Orientation of ⁷Li¹⁹⁷Au in 100 kV/cm

Treat ⁷Li¹⁹⁷Au as a rigid linear rotor with B = 14.43 GHz. A static field of 100 kV/cm acts on its dipole of 5.94 D (B3LYP/def2-TZVPPD). The coupling is 0.5034 GHz per D·kV/cm. In units of B, rounded, with constants dropped and nuclear spin ignored,

H = J² − 20.7 cos θ,

where θ is the angle between axis and field. The angular momentum J has projection M = 2 on the field. Bound the lowest energy E in this sector, and its ⟨cos θ⟩. All claims are about this model, not about experiment.

Bounds, including derived ones and the tabulated min U and max U, are rounded outwards (lower ones down, upper ones up). Slacks come from the printed numbers.

Put c = cos θ and write the state's θ dependence as (1 − c²)f(c). Then H takes f to −(1 − c²)f″ + 6cf′ + (6 − 20.7c)f. Dropping the derivatives gives E ≥ −14.70, from c = 1. The field-free state f = 1 has ⟨c⟩ = 0 and ⟨c²⟩ = 1/7, so E ≤ 6.000.

For f = exp(∫W dc) the local energy is

U = 6 − 20.7c + 6cW − (1 − c²)(W′ + W²),

and Barta's inequalities put E between its least and greatest values on [−1, 1]. The least is concave in W, so finding a good polynomial W is a convex problem.

W = 2.4 gives U = 0.24 − 6.3c + 5.76c², with minimum −1.483 at c = 0.55.

W = 2.694 − 0.442c gives U ≈ −0.81564 − 2.1545c + 3.96827c² − 2.3815c³ + 0.19536c⁴, with minima −1.1910 at c = 0.43 and −1.1880 at c = 1.

W = 2.7967 − 0.711c + 0.183c² gives U ≈ −1.110531 − 0.308893c + 1.315418c² − 2.252681c³ + 1.495624c⁴ − 0.260226c⁵ + 0.033489c⁶, with minima −1.13545 at c = 0.21 and −1.13560 at c = 0.71.

In the table, Ritz's upper bound uses a polynomial f of one degree more than W. Degree 25 gives E ≤ −1.12829993, which is 7.13 below the field-free state's energy. Slack is the distance from min U up to that bound, relative to 7.13. The moments are those of the dual optimum, an uncertified distribution on the lowest points of U.

degree of W | min U | slack | max U | Ritz | ⟨c⟩ | ⟨c²⟩ | time
0 | −1.49 | 5.1% | 13 | 0.7 | 0.553 | 0.306 | 40 ms
1 | −1.192 | 0.89% | 7.9 | −0.85 | 0.545 | 0.346 | 60 ms
2 | −1.1357 | 0.10% | 4.6 | −1.104 | 0.544 | 0.352 | 80 ms
3 | −1.1303 | 0.028% | 3.0 | −1.1272 | 0.544 | 0.353 | 100 ms
5 | −1.12842 | 0.0017% | 0.7 | −1.12829950 | 0.544 | 0.353 | 200 ms
7 | −1.128310 | 0.00014% | −0.37 | −1.12829993 | 0.544 | 0.353 | 300 ms
10 | −1.12830030 | 5.2×10⁻⁶% | −0.96 | −1.12829993 | 0.544 | 0.353 | 500 ms

The state of degree 25 has ⟨c⟩ = 0.544 and ⟨c²⟩ = 0.353. Altogether −1.12830030 ≤ E ≤ −1.12829993, or about −16.28 GHz for ⁷Li¹⁹⁷Au. Barta's lower bound is closer than Ritz's upper one at degree 0, 1 and 2. The constant W = 20.7/6 would make U flat, and the bound exact, if the cos²θ coupling were W² ≈ 11.9 in place of 0.

E is concave in the coupling x = 20.7 of cos θ, with slope −⟨cos θ⟩. Lower bounds on either side (each from its own W), with the Ritz bound at x (rounded up), therefore enclose the slope. W of degree 0 gives E ≥ 3.4 at x = 10.7 and E ≥ −7.5 at 30.7, so (3.4 + 1.1)/10 ≤ ⟨cos θ⟩ ≤ (−1.1 + 7.5)/10, or 0.45 ≤ ⟨cos θ⟩ ≤ 0.64. W of degree 1 gives E ≥ 0.39 at x = 17.7 and E ≥ −2.87 at 23.7, so (0.39 + 1.12)/3 ≤ ⟨cos θ⟩ ≤ (−1.12 + 2.87)/3, or 0.503 ≤ ⟨cos θ⟩ ≤ 0.584. W of degree 10 gives E ≥ −1.122864 at x = 20.69 and E ≥ −1.1337377 at 20.71, so (−1.122864 + 1.1282999)/0.01 ≤ ⟨cos θ⟩ ≤ (−1.1282999 + 1.1337377)/0.01, or 0.54359 ≤ ⟨cos θ⟩ ≤ 0.54378. The mean dipole of ⁷Li¹⁹⁷Au along the field is between 3.2289 and 3.2301 D.

Gaps and ratios use the printed bounds unless stated. Intermediate decimals and uncertified values are each rounded from full precision. The final lower bound is the table's at degree 10.